Two spinless fermions on a ring with a barrier

Two spinless fermions (ħ = m = 1) move in the continuum on a ring of circumference 6, with −3 ≤ x ≤ 3, in the potential v(x) = 0.2χ[−0.25, 0.25], where χ is 1 on its interval and 0 elsewhere. They have the Gaussian repulsion w(r) = 4 exp(−4r²) along the chord r = (6/π)|sin(πΔx/6)|. E is the lowest level without flux. What does a flux Φ of half a quantum do?

Bounds, including those on one-particle levels, are rounded outwards (lower ones down, upper ones up). Gaps come from the printed numbers.

The lowest one-particle levels are:
Φ | orbital | free wavenumber | energy to first order in v | certified at least
0 | 1 | 0 | 0 + 0.0167 | 0.0153
0 | 2, 3 | ±(1/3)π | 0.5483 + 0.0167 ± 0.0159 | 0.5490, 0.5808
0 | 4, 5 | ±(2/3)π | 2.1932 + 0.0167 ± 0.0138 | 2.1961, 2.2240
½ | 1, 2 | ±(1/6)π | 0.1371 + 0.0167 ± 0.0165 | 0.1372, 0.1687
½ | 3, 4 | ±(1/2)π | 1.2337 + 0.0167 ± 0.0150 | 1.2353, 1.2656
Dropping w gives E ≥ 0.0153 + 0.5490 = 0.5643.

A preliminary trial state gives E ≤ 0.6. Bazley's inequality w ≥ P[P(w + c)⁻¹P]⁻¹P − c holds for any projection P and shift c > 0. If P keeps the orbital products with energy under the cutoff 0.6 + c, all others stay at or above 0.6, and a finite matrix gives the bound. For the orbitals (1,2) alone, ⟨w⟩ ≈ 0.608 − 0.566 ≈ 0.042 would become 1/0.6557 − 1.5 ≈ 0.025 at c = 1.5. The cutoff 2.1 keeps (1,2), (1,3) and (2,3), where 1/(w + 1.5) ≈ [[0.656, 0, 0.002], [0, 0.655, 0], [0.002, 0, 0.628]]. From unrounded entries and orbital energies, H becomes [[0.590, 0, −0.004], [0, 0.623, 0], [−0.004, 0, 1.223]], which gives 0.589. The final trial state's main configurations in the first eight orbitals have these uncertified weights.
orbitals | energy | in that matrix's lowest state | in the final trial state
(1,2) | 0.0153 + 0.5490 = 0.5643 | 1.0000 | 0.9980
(2,5) | 0.5490 + 2.2240 = 2.7730 | left out | 0.0008
(3,4) | 0.5808 + 2.1961 = 2.7769 | left out | 0.0008
all others | – | under 0.0005 | 0.0004

Rayleigh–Ritz gives upper bounds, and gaps are relative to w's effect, 0.0341.
c | cutoff | states | lower | upper | gap | time
1.5 | 2.1 | 3 | 0.589 | 0.606 | 50% | 30 ms
3 | 3.6 | 9 | 0.5941 | 0.6013 | 21% | 30 ms
10 | 10.6 | 27 | 0.5978 | 0.5993 | 4.4% | 30 ms
30 | 30.6 | 83 | 0.598338 | 0.598392 | 0.16% | 40 ms
At the fixed cutoff 10.6, c = 0.5 gives 0.58906, c = 5 gives 0.59675, c = 10 gives 0.59786 and c = 11 gives only the omitted states' 10.6 − 11 = −0.4. Altogether 0.598338 ≤ E ≤ 0.598392.

The same method encloses the other state.
state | bound without w | main orbitals and weight | lower | upper | minus E
lowest level at Φ = ½ | 0.3059 | (1,2), over 99% | 0.341000 | 0.341057 | [−0.257392, −0.257281]
The flux lowers the ground state by between 0.257281 and 0.257392.

Other repulsions give:
w | ground state at Φ = 0 | at Φ = ½ | shift
0.4 exp(−4r²) | [0.56847, 0.56848] | [0.31022, 0.31023] | [−0.25826, −0.25824]
exp(−4r²) | [0.57424, 0.57426] | [0.31617, 0.31619] | [−0.25809, −0.25805]
2 exp(−4r²) | [0.58308, 0.58311] | [0.32528, 0.32531] | [−0.25783, −0.25777]
6 exp(−4r²) | [0.61110, 0.61119] | [0.35414, 0.35423] | [−0.25705, −0.25687]